A donor in a prolate valley

The masses along x, y and z are 1, 1 and 20. In effective atomic units H = ½p_x² + ½p_y² + 0.025p_z² − 1/r. Enclose E, the third level with L_z = m = 2 and even parity under z → −z, in the 3D continuum.

Bounds are rounded outwards (lower ones down, upper ones up). Gaps and percentages come from the printed numbers.

Lowering every inverse mass to 0.05 leaves a Coulomb level with n = 5, so E ≥ −1/(2·0.05·5²) ≥ −0.40000.

To prove E ≥ ε, show that H − ε has at most two negative eigenvalues. For a share t of the kinetic energy, write H − ε = [t(p² + λ²)/2 − 1/r] + W. The bracket is diagonal in the Sturmians, which are Coulomb functions with the common exponent λ and ⟨1/r⟩ = 1. Its entries are tλn − 1, with n = radial nodes + ℓ + 1, so only the first few are negative. W is a sum of squares ‖Xψ‖². Projecting each Xψ on a few Sturmians can only lower it, and leaves a finite matrix (Bazley–Fox).

Take t = 0.05, λ = 2.5 and ε = −0.15626, so that W = 0.475(p_x² + p_y²) + 0.00001. Drop the last term, which is positive. Let c₁ to c₉ be ψ's coefficients on (nℓ) = 3d, 4d, 5d, 5g, 6d, 6g, 7d, 7g, 7i. The bracket is nonnegative on all others, and on these it gives
  −0.625c₁² − 0.5c₂² − 0.375c₃² − 0.375c₄² − 0.25c₅² − 0.25c₆² − 0.125c₇² − 0.125c₈² − 0.125c₉².
Projected on n ≤ 6, the term in p_x² + p_y² adds
  3.040(c₁ + (31√6/192)c₂ − 0.03410c₃ + 0.2461c₄ − (√14/56)c₅ + (5√70/448)c₆ − (√14/112)c₇ + 0.03650c₈)²
  + 3.451(c₂ + 0.4656c₃ − (√42/434)c₄ − (8√21/217)c₅ + 0.2361c₆ − (4√21/217)c₇ + 0.09229c₈)²
  + 3.546(c₃ − (√3/54)c₄ + (5√6/36)c₅ − (√30/324)c₆ − (2√6/27)c₇ + 0.1982c₈)²
  + 3.189(c₄ + (6√10/145)c₆ − 0.07904c₈ + 0.4429c₉)²
  + 2.545(c₅ − (√5/45)c₆ + (2/3)c₇ − (√110/90)c₈)²
  + 1.529(c₆ + (√22/11)c₈ − 0.1209c₉)²
  + 1.188(c₇)²
  + 1.188(c₈)²
  + 1.188(c₉)².
The sum has the diagonal 2.42, 3.43, 3.92, 3.00, 2.82, 1.56, 2.34, 1.57, 1.71. Eliminating c₉ down to c₁ gives the pivots 1.71, 1.55, 2.26, 1.24, 1.75, 1.61, 2.21, 1.64, 1.40. With no negative pivots, E ≥ −0.15626.

Now every square is projected on n ≤ N + 1 and ℓ ≤ max ℓ + 1. The upper bound is Rayleigh–Ritz's on n ≤ N, with its own λ, and both are checked in interval arithmetic.
N | max ℓ | functions | λ | t | lower | upper | gap/binding | seconds, given λ
5 | 4 | 4 | 2.6 | 0.049 | −0.17 | −0.029 | 3.4 | 0.07
7 | 6 | 9 | 2.6 | 0.039 | −0.132 | −0.0341 | 2.4 | 0.08
9 | 8 | 16 | 2 | 0.042 | −0.085 | −0.0360 | 1.2 | 0.08
12 | 11 | 30 | 1.5 | 0.045 | −0.0507 | −0.0384 | 0.30 | 0.08
16 | 12 | 54 | 1.2 | 0.05 | −0.0447 | −0.0395 | 0.13 | 0.09
22 | 14 | 98 | 1.2 | 0.049 | −0.0426 | −0.04023 | 0.058 | 0.1
30 | 17 | 168 | 1 | 0.049 | −0.04147 | −0.04061 | 0.021 | 0.2
42 | 21 | 310 | 1.2 | 0.049 | −0.041053 | −0.040907 | 0.0036 | 0.4
58 | 26 | 572 | 1.5 | 0.036 | −0.0409847 | −0.0409757 | 2.2e-4 | 1
λ and t are only roughly tuned in each row, so a row can do worse than an earlier bound. The binding energy obeys 0.0409757 ≤ −E ≤ 0.0409847, and relative gaps use its lower end. The earlier lower bounds fall short of the best upper one by 876% (heaviest mass) and 281% (the worked projection).

At N = 42 and ε = −0.041053, W = 0.4755(p_x² + p_y²) + 0.0005p_z² + 0.005773. Without the term in p_x² + p_y², the bound is −0.41; without p_z², the bound is −0.04125.

Keeping only the lowest angular momenta, at N = 42 and the same λ, with t searched afresh:
max ℓ | its weight in ψ at N = 58 (uncertified) | lower | upper
2 | 0.1594 | none found | −0.0231
4 | 0.3142 | none found | −0.0304
6 | 0.2469 | none found | −0.0351
8 | 0.1353 | none found | −0.0371
10 | 0.0730 | none found | −0.0385

The best Ritz function's moments (uncertified) are ⟨1/r⟩ ≈ 0.0820, ⟨x² + y²⟩ ≈ 184, ⟨z²⟩ ≈ 47.2, ⟨p_x² + p_y²⟩ ≈ 0.0632 and ⟨p_z²⟩ ≈ 0.376.

Other levels, bounded the same way:
sector | level | lower | upper | level − E ≥ | ≤
m = 0, even in z | 1 | −1.051166 | −1.051143 | −1.010191 | −1.010158
m = 0, odd in z | 1 | −0.512649 | −0.512641 | −0.471674 | −0.471656
m = 1, even in z | 1 | −0.184272 | −0.184270 | −0.143297 | −0.143285
m = 2, even in z | 1 | −0.072070 | −0.072069 | −0.031095 | −0.031084

Varying the mass along z:
mass along z | binding at least | at most
6 | 0.032880 | 0.032882
14 | 0.037707 | 0.037711
20 | 0.040975 | 0.040985
28 | 0.04410 | 0.04422